LiF¹⁰⁺ at a bond length of 0.28: a lower bound from the local energy of a Jastrow function, built term by term from a shortlist

Two electrons move around these fixed nuclei, with positions (x, y, z) in bohr:
  1: charge 9 at (0, 0, −0.01)
  2: charge 3 at (0, 0, 0.27)
E is the ground-state energy. In atomic units, without the constant repulsion between the nuclei, H = −∇²/2 + V, where ∇ acts on the coordinates of both electrons, u is the distance between them, and V is 1/u plus the sum over electrons and nuclei of −(charge)/(distance). Write Δ for ∇².
A variational calculation with many Gaussians gives −97.320, a little above E (computed). The task is to prove a lower bound without a basis set.

Terms that are alike share a coefficient, and are written as sums:
  Σ is over all the nuclei
  Σ_A is over nucleus 1
  Σ_B is over nucleus 2
  Σ_K is over the pair (1, 2), 0.28 apart
Inside a sum, a is an electron's distance from the first nucleus and b from the second. So |∇a| = 1 and Δa = 2/a, and c = ∇a·∇b is the cosine of the angle between the directions to the two nuclei. Also r² = x² + y² + z². A term for one electron stands for its sum over both.
Terms for both electrons depend on u and, inside a sum, on the electrons' distances a₁ and a₂ from the nucleus, on Hylleraas's coordinates s = a₁ + a₂ and t = a₁ − a₂, and on the scalar product h of their positions measured from it. In those terms p = a₁a₂, and c is instead h/p, the cosine of the angle between the electrons. Then
  |∇s|² = 2, |∇t|² = 2, |∇u|² = 2, |∇h|² = (s² + t²)/2, ∇s·∇t = 0, ∇s·∇u = s(1 − c)/u, ∇s·∇h = sc, ∇t·∇u = t(1 + c)/u, ∇t·∇h = −tc, ∇u·∇h = −u, Δs = 2s/p, Δt = −2t/p, Δu = 4/u, Δh = 0.

The local energy of φ = exp(−S) is
  W = Hφ/φ = V + ΔS/2 − |∇S|²/2.
For any state ψ, integration by parts gives ⟨ψ|H − W|ψ⟩ = ∫|∇ψ − ψ∇φ/φ|²/2 ≥ 0, so E ≥ inf W (Barta's inequality). Here S must be finite inside the region. It may have cusps, but no kink across a surface, which would add a delta function to W. W is concave in the coefficients of S, so optimizing them is a convex problem with one constraint for each configuration, and only a few constraints are active. Adding a multiple of f to S changes W at the rate Δf/2 − ∇S·∇f. It can raise the best bound by at most its coefficient times the sum of these rates, weighted by the active constraints' Lagrange multipliers. Limits are for ε → 0⁺. Where W diverges, the constraint is that its leading coefficient is not negative, and the rates are those of that coefficient. The rates use the printed coefficients. Multipliers and optimized values are only computed. The multipliers add up to 1, apart from those where W diverges, and negligible ones are left out. “Proved” means that W ≥ the bound was verified for all configurations by interval arithmetic on boxes, with 1/r as a coordinate far away, and with each pole bounded through its coefficient. In six dimensions that is costly, so only the last S is proved. To keep it affordable, the optimization holds the coefficient of each pole at a nucleus above 0.108, and that of 1/u above 0.15. The proved bound is rounded down, and the gaps and the final percentage come from the printed energies.

Start with S = α Σ_A(a) + β Σ_B(a), a product of orbitals on all the nuclei. W's poles at the nuclei must not be negative, so α ≥ 9 and β ≥ 3. But far away all the ∇a are parallel, so |∇S|² tends to at least 288, and the best bound is only −144. S needs each cusp only near its own nucleus.

The first new term comes from a scan of logarithms and reciprocals of sums over the nuclei, with constants sized from the charges and the variational calculation. Every candidate in turn is added, with all the coefficients roughly optimized, and one is picked by how much of the gap to the computed E it closes, with a penalty for its length. The other candidates shown are sampled afterwards, favouring those that gain, but leaving out any that beat it or nearly tie. The numbers shown come from optimizing every table again, more thoroughly, after the whole search.

Round 1. About 70 candidates are tried for a term γf, including these:
  f = ln(2 Σ_A(exp(−8a)) + Σ_B(exp(−8a))).
  f = 1/Σ(1/(0.5 + a)), for which, with m for the sum, ∇m = Σ((−1/(0.5 + a)²)∇a), Δm = Σ(2/(0.5 + a)³ − 2/(a(0.5 + a)²)) and Δf = 2|∇m|²/m³ − Δm/m².
  f = ln(5 Σ_A(exp(−5a)) + Σ_B(exp(−5a))).
  f = ln(Σ(1/(0.5 + a))), for which, with m for the sum, ∇m = Σ((−1/(0.5 + a)²)∇a), Δm = Σ(2/(0.5 + a)³ − 2/(a(0.5 + a)²)) and Δf = Δm/m − |∇m|²/m².
  f = ln(1.5 Σ_A(exp(−10a)) + Σ_B(exp(−10a))).
With all the coefficients optimized again:
  f | best γ | bound
  ln(2 Σ_A(exp(−8a)) + Σ_B(exp(−8a))) | −0.41 | −102
  1/Σ(1/(0.5 + a)) | 14 | −105
  ln(5 Σ_A(exp(−5a)) + Σ_B(exp(−5a))) | −1.3 | −101
  ln(Σ(1/(0.5 + a))) | −4.9 | −112
  ln(1.5 Σ_A(exp(−10a)) + Σ_B(exp(−10a))) | −0.28 | −103
Keep ln(5 Σ_A(exp(−5a)) + Σ_B(exp(−5a))), so that S = α Σ_A(a) + β Σ_B(a) + γ ln(5 Σ_A(exp(−5a)) + Σ_B(exp(−5a))).
The optimum has γ ≈ −1.31, β ≈ 0.18 and α ≈ 2.88, and before rounding gives inf W ≈ −101.4 (computed), which leaves a gap of 4.1 to the computed E.
At the optimum, the active constraints are:
  (1) electron 1 at (0.19, 0, 0.09), 0.21 from nucleus 1; electron 2 at (−0.19, 0, 0.09), 0.21 from nucleus 1; u ≈ 0.38: multiplier 1
  (2) electron 1 at (ε, 0, −0.01), on nucleus 1; electron 2 at (0, 0, 0.45), 0.18 from nucleus 2; u ≈ 0.46: εW → α − 4.76γ − 9 (to three digits), multiplier 8.5
  (3) electron 1 at (ε, 0, 0.27), on nucleus 2; electron 2 at (0.8/ε, 0, 0.6/ε), far away: εW → β − 2.24γ − 3 (to three digits), multiplier 0.096

Later terms often gain nothing until others are there, so a larger search, which is not shown, first makes a shortlist. From about 210 simple terms, sized in the same way, it adds many to S, picking each to reduce the mean square of W's shortfall below a goal near the computed E. It then drops the least useful of them until eight are left, and repeats the adding and dropping twice more.
The later rounds go back to the S of round 1, and only decide in what order to add these terms, and when to stop. Each optimizes roughly with every unused one, then fully with the three that look best, and keeps the best of those. Their pairs are tried too, and the best pair is kept instead if it does clearly better and none of the three gains much alone. Only then are the pairs shown, without near-ties. A few other terms are drawn at random for comparison. They are never kept, and are left out if they nearly tie with the best of the three, or beat it.

Round 2. The shortlist has eight candidates for a term δf, and these look best:
  f = Σ_A(u/(0.5 + s)), Δf = Σ_A(4/(u(0.5 + s)) − 2s(1 − c)/(u(0.5 + s)²) − 2su/(p(0.5 + s)²) + 4u/(0.5 + s)³).
  f = Σ_K(b/(0.3 + a)), Δf = Σ_K(2/(b(0.3 + a)) − 2b/(a(0.3 + a)²) − 2c/(0.3 + a)² + 2b/(0.3 + a)³).
  f = Σ(h/(0.1 + s)²), Δf = Σ(−4hs/(p(0.1 + s)³) − 4sc/(0.1 + s)³ + 12h/(0.1 + s)⁴).
Others, for comparison:
  f = Σ_A(ln(0.02 + a²)), Δf = Σ_A(6/(0.02 + a²) − 4a²/(0.02 + a²)²).
  f = √(0.05 + r²), Δf = 3/√(0.05 + r²) − r²/((0.05 + r²)√(0.05 + r²)).
  f = ln(Σ(a)), for which, with m for the sum, ∇m = Σ((1)∇a), Δm = Σ(2/a) and Δf = Δm/m − |∇m|²/m².
With all the coefficients optimized again:
  f | rates at (1), (2), (3) | weighted sum | best δ | bound
  Σ_A(u/(0.5 + s)) | −9.7, −0.50, 0 | −14 | −0.11 | −100.5
  Σ_K(b/(0.3 + a)) | 9.7, −3.1, 1.7 | −16 | −0.10 | −100.3
  Σ(h/(0.1 + s)²) | 19, 0, 0 | 19 | 0.052 | −100.6
  Σ_A(ln(0.02 + a²)) | −67, 0, 0 | −67 | −0.012 | −100.7
  √(0.05 + r²) | −4.0, 0, 0 | −4 | −0.25 | −100.9
  ln(Σ(a)) | −29.4, 3.57, 3.57 | 1.3 | no gain (meaning under about 1% of what is left to gain)
Keep Σ_K(b/(0.3 + a)), so that S = α Σ_A(a) + β Σ_B(a) + γ ln(5 Σ_A(exp(−5a)) + Σ_B(exp(−5a))) + δ Σ_K(b/(0.3 + a)).
The optimum has δ ≈ −0.104, γ ≈ −1.24, β ≈ 0.515 and α ≈ 2.88, and before rounding gives inf W ≈ −100.3 (computed), which leaves a gap of 3.0.
At the optimum, the active constraints are:
  (1) electron 1 at (0.074, 0, 0.008), 0.076 from nucleus 1; electron 2 at (−0.274, 0, 0.063), 0.28 from nucleus 1; u ≈ 0.35: multiplier 1
  (2) electron 1 at (ε, 0, −0.01), on nucleus 1; electron 2 at (1.4, 0, −1), 1.7 from nucleus 1; u ≈ 1.7: εW → α − 4.76γ − 3.11δ − 9 (to three digits), multiplier 1.5
  (3) electron 1 at (ε, 0, 0.27), on nucleus 2; electron 2 at (0.33, 0, 0.03), 0.33 from nucleus 1; u ≈ 0.41: εW → β − 2.24γ + 1.72δ − 3 (to three digits), multiplier 0.94

Round 3. The shortlist has seven candidates for a term ηf, and these look best:
  f = Σ_A(u/(0.5 + s)).
  f = Σ(h/(0.1 + s)²).
  f = Σ_B(1/(0.02 + a²)), Δf = Σ_B(8a²/(0.02 + a²)³ − 6/(0.02 + a²)²).
Others, for comparison:
  f = Σ(t²u/(0.3 + s)³), Δf = Σ(4t²(2 + c)/(u(0.3 + s)³) + 4u/(0.3 + s)³ − 4t²u/(p(0.3 + s)³) + 6st²(c − 1)/(u(0.3 + s)⁴) − 6st²u/(p(0.3 + s)⁴) + 24t²u/(0.3 + s)⁵).
  f = Σ_A(t²/(0.3 + u)²), Δf = Σ_A(4/(0.3 + u)² − 4t²/(p(0.3 + u)²) − 8t²(2 + c)/(u(0.3 + u)³) + 12t²/(0.3 + u)⁴).
  f = Σ(t²/(0.3 + s)³), Δf = Σ(4/(0.3 + s)³ − 4t²/(p(0.3 + s)³) − 6st²/(p(0.3 + s)⁴) + 24t²/(0.3 + s)⁵).
  f = Σ_A(t²/(0.2 + u)²), Δf = Σ_A(4/(0.2 + u)² − 4t²/(p(0.2 + u)²) − 8t²(2 + c)/(u(0.2 + u)³) + 12t²/(0.2 + u)⁴).
With all the coefficients optimized again:
  f | rates at (1), (2), (3) | weighted sum | best η | bound
  Σ_A(u/(0.5 + s)) | −15, −0.35, 0 | −16 | −0.049 | −99.9
  Σ(h/(0.1 + s)²) | 24, 0, 0 | 24 | 0.020 | −100.0
  Σ_B(1/(0.02 + a²)) | 330, 0, 0 | 330 | 0.00058 | −100.3
  Σ(t²u/(0.3 + s)³) | −3.3, −1.6, −1.7 | −7.3 | −0.024 | −100.3
  Σ_A(t²/(0.3 + u)²) | 0.029, −0.84, 0 | −1.2 | no gain
  Σ(t²/(0.3 + s)³) | −0.61, −0.95, −4.3 | −6.1 | no gain
  Σ_A(t²/(0.2 + u)²) | 1.7, −0.94, 0 | 0.29 | no gain
Keep Σ_A(u/(0.5 + s)), so that S = α Σ_A(a) + β Σ_B(a) + γ ln(5 Σ_A(exp(−5a)) + Σ_B(exp(−5a))) + δ Σ_K(b/(0.3 + a)) + η Σ_A(u/(0.5 + s)).
The optimum has η ≈ −0.0489, δ ≈ −0.0779, γ ≈ −1.31, β ≈ 0.418 and α ≈ 2.64, and before rounding gives inf W ≈ −99.89 (computed), which leaves a gap of 2.6.
At the optimum, the active constraints are:
  (1) electron 1 at (0.06, 0, 0.02), 0.067 from nucleus 1; electron 2 at (0.42, 0, 0.24), 0.42 from nucleus 2; u ≈ 0.42: multiplier 0.45
  (2) electron 1 at (0.06, 0, 0.03), 0.072 from nucleus 1; electron 2 at (0.03, 0, 0.49), 0.22 from nucleus 2; u ≈ 0.46: multiplier 0.36
  (3) electron 1 at (0.14, 0, 0.03), 0.15 from nucleus 1; electron 2 at (−0.2, 0, 0.06), 0.21 from nucleus 1; u ≈ 0.34: multiplier 0.19
  (4) electron 1 at (ε, 0, −0.01), on nucleus 1; electron 2 at (1/ε, 0, −0.1/ε), far away: εW → α − 4.76γ − 3.11δ − 9 (to three digits), multiplier 2.5

Round 4. The shortlist has six candidates for a term ζf, and these look best:
  f = Σ_A(t²/(0.2 + u)), Δf = Σ_A(4/(0.2 + u) − 4t²/(p(0.2 + u)) − 4t²(2 + c)/(u(0.2 + u)²) + 4t²/(0.2 + u)³).
  f = Σ(h/(0.1 + s)²).
  f = Σ_A(a²/(0.1 + a)), Δf = Σ_A(6/(0.1 + a) − 6a/(0.1 + a)² + 2a²/(0.1 + a)³).
Others, for comparison:
  f = Σ_B(h/(0.3 + s)), Δf = Σ_B(−2hs/(p(0.3 + s)²) − 2sc/(0.3 + s)² + 4h/(0.3 + s)³).
  f = Σ(u/(0.3 + s)), Δf = Σ(4/(u(0.3 + s)) − 2s(1 − c)/(u(0.3 + s)²) − 2su/(p(0.3 + s)²) + 4u/(0.3 + s)³).
  f = ln(30 Σ_A(exp(−12a)) + Σ_B(exp(−12a))).
  f = √(0.02 + r²), Δf = 3/√(0.02 + r²) − r²/((0.02 + r²)√(0.02 + r²)).
With all the coefficients optimized again:
  f | rates at (1), (2), (3), (4) | weighted sum | best ζ | bound
  Σ_A(t²/(0.2 + u)) | −20, −15, 3.4, −2.0 | −19 | −0.13 | −98.85
  Σ(h/(0.1 + s)²) | −19, −1.6, 21, 0 | −5.1 | −0.082 | −99.65
  Σ_A(a²/(0.1 + a)) | −0.84, −1.8, −4.4, 0 | −1.9 | −0.080 | −99.81
  Σ_B(h/(0.3 + s)) | −3.05, 2.01, 4.26, 0 | 0.16 | no gain
  Σ(u/(0.3 + s)) | 11, −3.4, −28, 0 | −1.6 | −0.074 | −99.82
  ln(30 Σ_A(exp(−12a)) + Σ_B(exp(−12a))) | 14, 13, 75, −12 | −4.8 | −0.041 | −99.78
  √(0.02 + r²) | −1.2, −1.8, −2.9, 0 | −1.7 | −0.16 | −99.76
Keep Σ_A(t²/(0.2 + u)), so that S = α Σ_A(a) + β Σ_B(a) + γ ln(5 Σ_A(exp(−5a)) + Σ_B(exp(−5a))) + δ Σ_K(b/(0.3 + a)) + η Σ_A(u/(0.5 + s)) + ζ Σ_A(t²/(0.2 + u)).
The optimum has ζ ≈ −0.131, η ≈ −0.143, δ ≈ −0.137, γ ≈ −1.22, β ≈ 0.62 and α ≈ 2.89, and before rounding gives inf W ≈ −98.85 (computed), which leaves a gap of 1.5.
At the optimum, the active constraints are:
  (1) electron 1 at (0.024, 0.087, 0.019), 0.095 from nucleus 1; electron 2 at (0.22, 0, 0.067), 0.23 from nucleus 1; u ≈ 0.22: multiplier 0.57
  (2) electron 1 at (0.094, 0, 0.027), 0.10 from nucleus 1; electron 2 at (0.137, 0, −0.209), 0.24 from nucleus 1; u ≈ 0.24: multiplier 0.43
  (3) electron 1 at (ε, 0, 0.27), on nucleus 2; electron 2 at (0.19, 0, −0.1), 0.21 from nucleus 1; u ≈ 0.42: εW → β − 2.24γ + 1.72δ − 3 (to three digits), multiplier 0.92
  (4) electron 1 at (ε², 0, −0.01), on nucleus 1; electron 2 at (0.8ε, 0, −0.01 − 0.6ε), on nucleus 1; u → 0: ε²W → α − 4.76γ − 3.11δ − 9 (to three digits), multiplier 3.3

Round 5. The shortlist has five candidates for a term κf, and these look best:
  f = Σ_A(a²/(0.03 + a)), Δf = Σ_A(6/(0.03 + a) − 6a/(0.03 + a)² + 2a²/(0.03 + a)³).
  f = Σ_B(1/(0.02 + a²)).
  f = Σ(h/(0.1 + s)²).
Others, for comparison:
  f = z²/√(1/200 + r²), Δf = −7z²/((1/200 + r²)√(1/200 + r²)) + 3r²z²/((1/200 + r²)²√(1/200 + r²)) + 2/√(1/200 + r²).
  f = Σ_B(u²/(0.1 + s)²), Δf = Σ_B(12/(0.1 + s)² − 8s(1 − c)/(0.1 + s)³ − 4su²/(p(0.1 + s)³) + 12u²/(0.1 + s)⁴).
With all the coefficients optimized again:
  f | rates at (1), (2), (3), (4) | weighted sum | best κ | bound
  Σ_A(a²/(0.03 + a)) | −2.3, −3.7, 0, 0 | −2.9 | −0.078 | −98.73
  Σ_B(1/(0.02 + a²)) | 350, 200, 0, 0 | 290 | 0.00032 | −98.81
  Σ(h/(0.1 + s)²) | −7.3, −7.6, 0, 0 | −7.4 | −0.035 | −98.72
  z²/√(1/200 + r²) | 11, −1.6, 0, 0 | 5.6 | 0.0078 | −98.83
  Σ_B(u²/(0.1 + s)²) | 3.8, 3.4, −2.5, 0 | 1.3 | no gain
Some pairs, as κf + νg:
  f | g | best κ, ν | bound
  Σ(h/(0.1 + s)²) | Σ_A(a²/(0.03 + a)) | −0.028, −0.069 | −98.64
  Σ(h/(0.1 + s)²) | Σ_B(1/(0.02 + a²)) | −0.034, 0.00037 | −98.68
  Σ_A(a²/(0.03 + a)) | Σ_B(1/(0.02 + a²)) | −0.11, 0.00076 | −98.52
Keep Σ_A(a²/(0.03 + a)) and Σ_B(1/(0.02 + a²)), so that S = α Σ_A(a) + β Σ_B(a) + γ ln(5 Σ_A(exp(−5a)) + Σ_B(exp(−5a))) + δ Σ_K(b/(0.3 + a)) + η Σ_A(u/(0.5 + s)) + ζ Σ_A(t²/(0.2 + u)) + κ Σ_A(a²/(0.03 + a)) + ν Σ_B(1/(0.02 + a²)).
The optimum has ν ≈ 0.000761, κ ≈ −0.114, ζ ≈ −0.133, η ≈ −0.136, δ ≈ −0.0956, γ ≈ −1.28, β ≈ 0.543 and α ≈ 2.71, and before rounding gives inf W ≈ −98.52 (computed), which leaves a gap of 1.2.
At the optimum, the active constraints are:
  (1) electron 1 at (0.03, 0.074, −0.021), 0.081 from nucleus 1; electron 2 at (0.215, 0, 0.044), 0.22 from nucleus 1; u ≈ 0.21: multiplier 0.7
  (2) electron 1 at (0.09, 0, 0.06), 0.11 from nucleus 1; electron 2 at (0.04, 0, −0.13), 0.13 from nucleus 1; u ≈ 0.20: multiplier 0.15
  (3) electron 1 at (0.075, 0, −0.01), 0.075 from nucleus 1; electron 2 at (0.028, 0, 0.158), 0.12 from nucleus 2; u ≈ 0.17: multiplier 0.11
  (4) electron 1 at (0.01, 0, 0.32), 0.051 from nucleus 2; electron 2 at (0.09, 0, 0.01), 0.092 from nucleus 1; u ≈ 0.32: multiplier 0.04
  (5) electron 1 at (ε², 0, −0.01), on nucleus 1; electron 2 at (0.8ε, 0, −0.01 − 0.6ε), on nucleus 1; u → 0: ε²W → α − 4.76γ − 3.11δ − 9 (to three digits), multiplier 0.54

Round 6. The shortlist has three candidates for a term τf:
  f = Σ_A(a²/(0.1 + a)).
  f = Σ(t²u/(0.1 + s)³), Δf = Σ(4t²(2 + c)/(u(0.1 + s)³) + 4u/(0.1 + s)³ − 4t²u/(p(0.1 + s)³) + 6st²(c − 1)/(u(0.1 + s)⁴) − 6st²u/(p(0.1 + s)⁴) + 24t²u/(0.1 + s)⁵).
  f = Σ(h/(0.1 + s)²).
Others, for comparison:
  f = Σ_A(t²/((0.2 + s)²(0.2 + u))).
  f = Σ_A(u/(0.3 + s)), Δf = Σ_A(4/(u(0.3 + s)) − 2s(1 − c)/(u(0.3 + s)²) − 2su/(p(0.3 + s)²) + 4u/(0.3 + s)³).
With all the coefficients optimized again:
  f | rates at (1), (2), (3), (4), (5) | weighted sum | best τ | bound
  Σ_A(a²/(0.1 + a)) | 0.43, 1.2, 5.0, −2.8, 0 | 0.92 | 0.33 | −98.30
  Σ(t²u/(0.1 + s)³) | 8.1, 10, 9.7, −18, 0 | 7.5 | 0.045 | −98.28
  Σ(h/(0.1 + s)²) | −9.1, 4.7, −10, 17, 0 | −6.1 | −0.041 | −98.40
  Σ_A(t²/((0.2 + s)²(0.2 + u))) | 2.1, 25, 15, 0.66, 0 | 6.9 | 0.010 | −98.47
  Σ_A(u/(0.3 + s)) | 1.72, −9.15, 1.90, −2.08, 0 | −0.043 | no gain
Keep Σ(t²u/(0.1 + s)³), so that S = α Σ_A(a) + β Σ_B(a) + γ ln(5 Σ_A(exp(−5a)) + Σ_B(exp(−5a))) + δ Σ_K(b/(0.3 + a)) + η Σ_A(u/(0.5 + s)) + ζ Σ_A(t²/(0.2 + u)) + κ Σ_A(a²/(0.03 + a)) + ν Σ_B(1/(0.02 + a²)) + τ Σ(t²u/(0.1 + s)³).
The optimum has τ ≈ 0.045, ν ≈ 0.000886, κ ≈ −0.185, ζ ≈ −0.153, η ≈ −0.162, δ ≈ −0.0791, γ ≈ −1.35, β ≈ 0.487 and α ≈ 2.47, and before rounding gives inf W ≈ −98.28 (computed), which leaves a gap of 0.96.
At the optimum, the active constraints are:
  (1) electron 1 at (0.031, 0.077, −0.026), 0.085 from nucleus 1; electron 2 at (0.197, 0, 0.036), 0.20 from nucleus 1; u ≈ 0.19: multiplier 0.85
  (2) electron 1 at (0.01, 0, 0.18), 0.091 from nucleus 2; electron 2 at (0.1, 0, −0.04), 0.10 from nucleus 1; u ≈ 0.24: multiplier 0.12
  (3) electron 1 at (0, 0, 0.02), 0.030 from nucleus 1; electron 2 at (0, 0, −0.27), 0.26 from nucleus 1; u ≈ 0.29: multiplier 0.03
  (4) electron 1 at (ε, 0, −0.01), on nucleus 1; electron 2 at (0.13, 0, 0.05), 0.14 from nucleus 1; u ≈ 0.14: εW → α − 4.76γ − 3.11δ − 0.346η − 0.834ζ − 5.37τ − 9 (to three digits), multiplier 0.49
  (5) electron 1 at (ε, 0, 0.27), on nucleus 2; electron 2 at (0.12, 0, 0.05), 0.13 from nucleus 1; u ≈ 0.25: εW → β − 2.24γ + 1.72δ − 6.04τ − 3 (to three digits), multiplier 0.4

Round 7. The shortlist has two candidates for a term ξf:
  f = Σ(h/(0.1 + s)²).
  f = Σ_A(a²/(0.1 + a)).
Others, for comparison:
  f = Σ_B(u³/(0.5 + s)³), Δf = Σ_B(24u/(0.5 + s)³ − 18su(1 − c)/(0.5 + s)⁴ − 6su³/(p(0.5 + s)⁴) + 24u³/(0.5 + s)⁵).
  f = Σ_B(u³/(0.1 + s)³), Δf = Σ_B(24u/(0.1 + s)³ − 18su(1 − c)/(0.1 + s)⁴ − 6su³/(p(0.1 + s)⁴) + 24u³/(0.1 + s)⁵).
With all the coefficients optimized again:
  f | rates at (1), (2), (3), (4), (5) | weighted sum | best ξ | bound
  Σ(h/(0.1 + s)²) | −9.2, 0.39, 29, 0, 0 | −6.9 | −0.038 | −98.07
  Σ_A(a²/(0.1 + a)) | 0.51, 1.7, 10, 0, 0 | 0.94 | 0.20 | −98.16
  Σ_B(u³/(0.5 + s)³) | 0.92, 0.72, −0.48, 0, −0.15 | 0.79 | 0.040 | −98.27
  Σ_B(u³/(0.1 + s)³) | 3.6, 3.5, −1.3, 0, −3.1 | 2.2 | no gain
Keep Σ(h/(0.1 + s)²), so that S = α Σ_A(a) + β Σ_B(a) + γ ln(5 Σ_A(exp(−5a)) + Σ_B(exp(−5a))) + δ Σ_K(b/(0.3 + a)) + η Σ_A(u/(0.5 + s)) + ζ Σ_A(t²/(0.2 + u)) + κ Σ_A(a²/(0.03 + a)) + ν Σ_B(1/(0.02 + a²)) + τ Σ(t²u/(0.1 + s)³) + ξ Σ(h/(0.1 + s)²).
The optimum has ξ ≈ −0.0385, τ ≈ 0.0352, ν ≈ 0.000929, κ ≈ −0.131, ζ ≈ −0.143, η ≈ −0.213, δ ≈ −0.077, γ ≈ −1.36, β ≈ 0.487 and α ≈ 2.38, and before rounding gives inf W ≈ −98.07 (computed), which leaves a gap of 0.75.
At the optimum, the active constraints with the largest multipliers, apart from those where W diverges, are:
  (1) electron 1 at (0.035, 0.077, −0.032), 0.087 from nucleus 1; electron 2 at (0.186, 0, 0.038), 0.19 from nucleus 1; u ≈ 0.18: multiplier 0.66
  (2) electron 1 at (−0.053, 0, 0.051), 0.081 from nucleus 1; electron 2 at (0.288, 0, 0.049), 0.29 from nucleus 1; u ≈ 0.34: multiplier 0.12
  (3) electron 1 at (−0.054, 0, 0.043), 0.076 from nucleus 1; electron 2 at (0.247, 0, 0.041), 0.25 from nucleus 1; u ≈ 0.30: multiplier 0.11
  (4) electron 1 at (0, 0, −0.07), 0.060 from nucleus 1; electron 2 at (0, 0, 0.16), 0.11 from nucleus 2; u ≈ 0.23: multiplier 0.07

Round 8. The shortlist has one candidate for a term θf:
  f = Σ_A(a²/(0.1 + a)).
Others, for comparison:
  f = Σ_B(h/(0.3 + s)³), Δf = Σ_B(−6hs/(p(0.3 + s)⁴) − 6sc/(0.3 + s)⁴ + 24h/(0.3 + s)⁵).
  f = Σ_A(ln(0.1 + a)), Δf = Σ_A(2/(a(0.1 + a)) − 1/(0.1 + a)²).
With all the coefficients optimized again:
  f | best θ | bound
  Σ_A(a²/(0.1 + a)) | 0.15 | −98.00
  Σ_B(h/(0.3 + s)³) | no gain
  Σ_A(ln(0.1 + a)) | −0.0093 | −98.03
Keep Σ_A(a²/(0.1 + a)), so that S = α Σ_A(a) + β Σ_B(a) + γ ln(5 Σ_A(exp(−5a)) + Σ_B(exp(−5a))) + δ Σ_K(b/(0.3 + a)) + η Σ_A(u/(0.5 + s)) + ζ Σ_A(t²/(0.2 + u)) + κ Σ_A(a²/(0.03 + a)) + ν Σ_B(1/(0.02 + a²)) + τ Σ(t²u/(0.1 + s)³) + ξ Σ(h/(0.1 + s)²) + θ Σ_A(a²/(0.1 + a)).
The optimum has θ ≈ 0.154, ξ ≈ −0.0362, τ ≈ 0.0288, ν ≈ 0.000911, κ ≈ −0.257, ζ ≈ −0.148, η ≈ −0.213, δ ≈ −0.0742, γ ≈ −1.36, β ≈ 0.47 and α ≈ 2.4, and before rounding gives inf W ≈ −98 (computed), which leaves a gap of 0.68.

With the coefficients rounded one at a time, optimizing the rest again, and with room left for the interval arithmetic,
  S = 2.434 Σ_A(a) + 0.46 Σ_B(a) − 1.362 ln(5 Σ_A(exp(−5a)) + Σ_B(exp(−5a))) − 0.07 Σ_K(b/(0.3 + a)) − 0.212 Σ_A(u/(0.5 + s)) − 0.15 Σ_A(t²/(0.2 + u)) − 0.3 Σ_A(a²/(0.03 + a)) + 0.0009 Σ_B(1/(0.02 + a²)) + 0.03 Σ(t²u/(0.1 + s)³) − 0.036 Σ(h/(0.1 + s)²) + 0.16 Σ_A(a²/(0.1 + a))
is proved to give E ≥ −98.08. Without the electrons' repulsion the energy would be −102.83 (computed), so the bound recovers about 86% of what the repulsion adds.